Barta's bound for the XY model on an open chain of 10

For 10 spins 1/2, H = Σ (SᵢˣSⱼˣ + SᵢʸSⱼʸ) over 9 bonds: 1–2, 2–3, 3–4, 4–5, 5–6, 6–7, 7–8, 8–9, 9–10. Bound the lowest energy E with total Sᶻ = 0, and the step from E to the lowest energy with Sᶻ = 1.

Bounds are rounded outwards (lower ones down, upper ones up) unless marked “about”, and the stars' minima are rounded down. Errors and the step's range come from the printed bounds.

Rotating the sublattice {1,3,5,7,9} by π about z (Marshall) makes every exchange element −1/2, so E ≥ min Hψ/ψ for any ψ > 0 on the 252 configurations with 5 spins down. If a counts antiparallel bonds, ψ = 1 has Hψ/ψ = −0.5a. As a is at most 9 and averages 9×2×5×5/(10×9) = 5, −4.5 ≤ E ≤ −2.500.

Take ψ = tᵃ with t = 1.19. Exchanging an antiparallel bond's spins adds −½t^(the change in a) to the diagonal energy. The worst configuration at each a:
a | configurations | down spins of the worst | Hψ/ψ
9 | 2 | {1,3,5,7,9} | −½(2t⁻¹ + 7t⁻²) ≥ −3.312
8 | 8 | {2,3,5,7,9} | −½(t + 1 + t⁻¹ + 5t⁻²) ≥ −3.281
7 | 32 | {1,4,5,7,9} | −½(t² + t + 1 + t⁻¹ + 3t⁻²) ≥ −3.283
6 | 48 | {2,3,6,7,9} | −½(2t² + t + 1 + t⁻¹ + t⁻²) ≥ −3.285
5 | 72 | {1,4,5,8,9} | −½(3t² + 2t) ≥ −3.315
4 | 48 | {2,3,4,7,8} | −½(3t² + t) ≥ −2.720
3 | 32 | {1,2,3,6,7} | −½(3t²) ≥ −2.125
2 | 8 | {3…7} | −½(2t²) ≥ −1.417
1 | 2 | {1…5} | −½(t²) ≥ −0.709
So E ≥ −3.315. Raising t worsens the row a = 5, and lowering it a = 9. Numerically, those values of a hold 14% and 6.2% of the true state's weight.

For comparison, a star of d bonds with Sᶻ = m has its lowest level at −Δ/4 − ½√((d+1)²/4 + (Δ² − 1)m²) if |m| ≤ (d − 1)/2, where Δ = 0 is the zz coupling. Its polarized states, at Δd/4, lie higher. H is the sum of the stars of 1 and 2 bonds around {1,3,5,7,9}, with the minima −2/4 and −½√(1.5² − 1×0.5²), so E ≥ −0.5 − 4×0.708 = −3.332.

The eigenvector certifies −3.01334 ≤ E ≤ −3.01333. Barta's and Rayleigh's bounds, each optimized, with parameters counted after symmetry and errors relative to that upper end:
  tᵃ (1 parameter): −3.314 (10%) and −2.882 (4.4%)
  a factor per bond (5 parameters): −3.196 (6.1%) and −2.929 (2.8%)
  + pairs at distance 2 (9 parameters): −3.173 (5.3%) and −2.985 (0.94%)
  + all pairs (20 parameters): −3.01334 (<0.001%) and −3.01333 (<0.001%)
Rayleigh's best t is about 1.383, and at its unrounded value Barta's bound is about −4.3.

With 4 spins down, such functions give [−2.87103, −2.87102]. So by them alone the step lies between −2.87103 + 3.01333 = 0.1423 and −2.87102 + 3.01334 = 0.14232. That sector's eigenvector certifies [−2.87103, −2.87102], and the two eigenvectors put the difference in [0.1423, 0.14232].